Freezing one spin at a time: a lower bound for a ring of 9 sites with bonds to first and second neighbours in the Hubbard model

The nine sites have one orbital each, and the 18 bonds are 1–2–…–9, 1–3, 1–8, 1–9, 2–4, 2–9, 3–5, 4–6, 5–7, 6–8 and 7–9. The Hamiltonian is H = −t Σ hᵢⱼ + U Σ nᵢ↑nᵢ↓, where hᵢⱼ = Σσ (c†ᵢσ cⱼσ + h.c.) hops along a bond. Here t = 1 and U = 2, so energies are in units of t.

We bound E₀, the lowest energy of this finite lattice model with eight electrons, from below using only 9×9 matrices.

Bounds are rounded outwards (lower ones down, upper ones up), unless marked “about”. Percentages come from the printed numbers.

The one-electron levels are −4, −1.879 (twice), 0.347 (twice), 1.532 (twice) and 2 (twice), so eight free electrons leave an open shell, with two in the two orbitals at 0.347. Minimizing the one-body part and the interaction separately gives about −14.82. From above, the best determinant found, with Sᶻ = 1, gives −11.489 and a Lanczos vector of spin 1 over 15,876 determinants gives E₀ ≤ −11.815, a correlation energy of 0.326.

Every multiplet has a state with four electrons of each spin. Write H = H↑ + H↓, where H↑ has the up spins' one-body terms and half of the interaction. The down electrons don't move in H↑ (a Falicov–Kimball model), so its minimum is found by freezing them on four sites, raising those by 1, and filling the lowest four levels. H↓ has the same minimum. There are 126 patterns, in 10 symmetry classes, and all were bounded in interval arithmetic in <0.01 s. A bond is cut if just one of its ends holds a frozen electron.

frozen on | equivalent patterns | bonds cut | moving electrons there | energy ≥
{1, 2, 3, 4} | 9 | 6 | 1.22 | −6.0843
{1, 2, 4, 5} | 9 | 10 | 1.18 | −6.0422
{1, 2, 3, 5} | 18 | 8 | 1.21 | −6.0385
{1, 3, 4, 6} | 9 | 10 | 1.16 | −6.0366
{1, 2, 4, 6} | 18 | 10 | 1.17 | −6.0094
{1, 2, 3, 6} | 18 | 10 | 1.22 | −6.0089
{1, 2, 4, 7} | 18 | 12 | 1.17 | −5.9962
{1, 2, 5, 7} | 9 | 12 | 1.16 | −5.9429
{1, 2, 5, 6} | 9 | 12 | 1.27 | −5.9325
{1, 3, 5, 7} | 9 | 10 | 1.34 | −5.8774

With {1, 2, 3, 4} frozen, the filled levels are −3.652, −1.562, −1.305 and 0.434, and the next is 1.000. No pattern cuts fewer than its six bonds. Before rounding, the filled levels add up to the table's first energy, so E₀ ≥ 2×(−6.0843) = −12.1686. That closes 88% of the distance from −14.82 to the upper bound and leaves 108% of the correlation energy. A term Σ wᵢ(nᵢ↑ − nᵢ↓) can be moved from one half to the other, but all sites are equivalent and the bound is concave in w, so that gains nothing. For other U and electron numbers N the same steps give:

U | N | a lowest pattern at w = 0 | bonds cut | E₀ ≥ | E₀ ≤ (determinant)
−4 | 8 | {1, 2, 5, 7} | 12 | −24.613 | −22.670
0.5 | 8 | {1, 2, 3, 4} | 6 | −14.113 | −13.989
4 | 8 | {1, 3, 4, 6} | 10 | −10.091 | −8.194
8 | 8 | {1, 2, 5, 7} | 12 | −7.874 | −5.326
16 | 8 | {1, 2, 5, 7} | 12 | −6.061 | −3.675
2 | 2 | {1} | 4 | −7.821 | −7.777
2 | 4 | {1, 5} | 8 | −11.354 | −11.092
2 | 6 | {1, 4, 7} | 12 | −13.876 | −13.517
2 | 10 | {1, 2, 3, 6, 7} | 12 | −9.359 | −8.572
2 | 12 | {1, 2, 3, 4, 6, 8} | 8 | −4.195 | −3.286
2 | 14 | {1, 2, 3, 4, 5, 6, 8} | 6 | 2.438 | 2.867